Two-mode Dicke model of 4 + 4 qubits with a direct dipole coupling

Qubits with Pauli matrices X, Y, Z form groups of N = 4 and 4, and Σₛ sums over group s. They couple to two untruncated modes through q = a + a†, q′ = b + b† and yₛ = ΣₛXᵢ/√Nₛ. In units of a's quantum,
H = a†a + 4b†b + 0.25Σ₁Zᵢ + Σ₂Zᵢ + 0.3qy₁ + 0.2qy₂ + 0.25q′y₂ + 0.25y₁y₂.
Enclose the ground energy E over all spin sectors, and ⟨q²⟩.

Bounds and percentage ranges are rounded outwards (lower ends down, upper ends up), and product states' energies are rounded up. Gaps and percentage errors come from the printed numbers.

With |A|² = A†A, a†a = |a − a†|²/4 + q²/4 − 1/2, so the commuting coordinates x = (q, q′, y₁, y₂) have the potential xᵀKx/4, with K = [1, 0, 0.6, 0.4; 0, 4, 0, 0.5; 0.6, 0, 0, 0.5; 0.4, 0.5, 0.5, 0]. The qubits' splittings are Δ = 0.5, 2. If each group were an oscillator (Holstein–Primakoff), the squared frequencies would be the eigenvalues of diag(1, 4, 0.5, 2)(K + diag(0, 0, 0.5, 2)), so z⁴ − 21.25z³ + 86.5z² − 69.69z + 2.9 = 0 and z ≈ 0.0440, 1.01, 4.03, 16.2. The unrounded roots estimate E as (Σ√z − 7.5)/2 − 5 ≈ −5.1282. A product state with ⟨X⟩ = 0, 0, and each mode in its best Gaussian state, gives E ≤ −5.0000. Ritz's method on 12400 permutation-symmetric states about it gives E ≤ −5.1119, a gain of C ≈ 0.112.

From below, subtract |A|²/4 for one operator A on each mode and each qubit, as if the ground state were a Gaussian in x.
For a: A = (a − a†) + 0.945q − 0.004q′ + 0.415y₁ + 0.126y₂. Its commutator leaves (0.945 − 1)/2 = −0.0275.
For b: A = 2(b − b†) − 0.008q + 1.996q′ − 0.014y₁ + 0.168y₂. Its commutator leaves (3.992 − 4)/2 = −0.004.
For a qubit of group 1: A = −icY + 0.77(X − y₁/√4) + (0.273q − 0.004q′ + 0.589y₁ + 0.126y₂)/√4. Its own X has the weight 0.77 + (0.589 − 0.77)/4 = 0.72475, so c = 0.5/0.72475 ≈ 0.68989 makes the commutator supply 0.25Z. In the sum over the group, Σ(X − y/√N)² = N − y² and its cross terms cancel, so the group costs 4(c² + 0.77²)/4 ≤ 1.0689.
For a qubit of group 2: A = −icY + 1.425(X − y₂/√4) + (0.177q + 0.118q′ + 0.268y₁ + 1.403y₂)/√4. Its own X has the weight 1.425 + (1.403 − 1.425)/4 = 1.4195, so c = 2/1.4195 ≈ 1.40895, and the cost is 4(c² + 1.425²)/4 ≤ 4.0158.
Let W's rows be the linear forms in x that end each A. What is left of K is
K + diag(0, 0, 0.77², 1.425²) − WᵀW = [0.001053, −0.000046, −0.00052, −0.000455; −0.000046, 0.002028, 0.000336, 0.000126; −0.00052, 0.000336, 0.001734, −0.000156; −0.000455, 0.000126, −0.000156, 0.00224].
That is positive semidefinite, with the nonzero pivots 0.0011, 0.0020, 0.0014, 0.0019, so E ≥ −0.0275 − 0.004 − 1.0689 − 4.0158 = −5.1162.

With more digits, and with parts of W left out:
restriction | lower bound | gap/C | time
no x in the modes' A (adiabatic) | −7.527 | 22 | 20 ms
W diagonal | −5.765 | 5.8 | 20 ms
no q or q′ in the qubits' A | −5.173 | 0.55 | 10 ms
no y in the modes' A | −5.257 | 1.3 | 20 ms
no restriction | −5.1139 | 0.018 | 20 ms
The oscillator estimate is too low by 12% to 15% of C.

Re-optimized squares give H + 0.05q² ≥ −5.053 and H − 0.05q² ≥ −5.1885. Subtracting E ≤ −5.1119 and dividing shows 1.178 ≤ ⟨q²⟩ ≤ 1.532 in the ground state, where a's vacuum has 1.

With one thing changed, and C taken afresh in each row:
change | product state's ⟨X⟩ | its energy | oscillator estimate | E | gap/C
mode–qubit couplings × 0.25 | 0, 0 | −5.00000 | −5.03189 | [−5.03102, −5.03087] | 0.0049
× 0.5 | 0, 0 | −5.00000 | −5.04704 | [−5.04542, −5.04516] | 0.0058
× 0.75 | 0, 0 | −5.00000 | −5.07557 | [−5.07149, −5.07088] | 0.0086
× 1.5 | 0.787, 0.021 | −5.119 | unstable | [−5.315, −5.288] | 0.16
× 2 | 0.951, 0.351 | −5.773 | unstable | [−5.962, −5.887] | 0.66
each N × 4 | 0, 0 | −20.0000 | −20.1282 | [−20.1233, −20.1219] | 0.011
each N × 20 | 0, 0 | −100.00000 | −100.12819 | [−100.12705, −100.12662] | 0.0034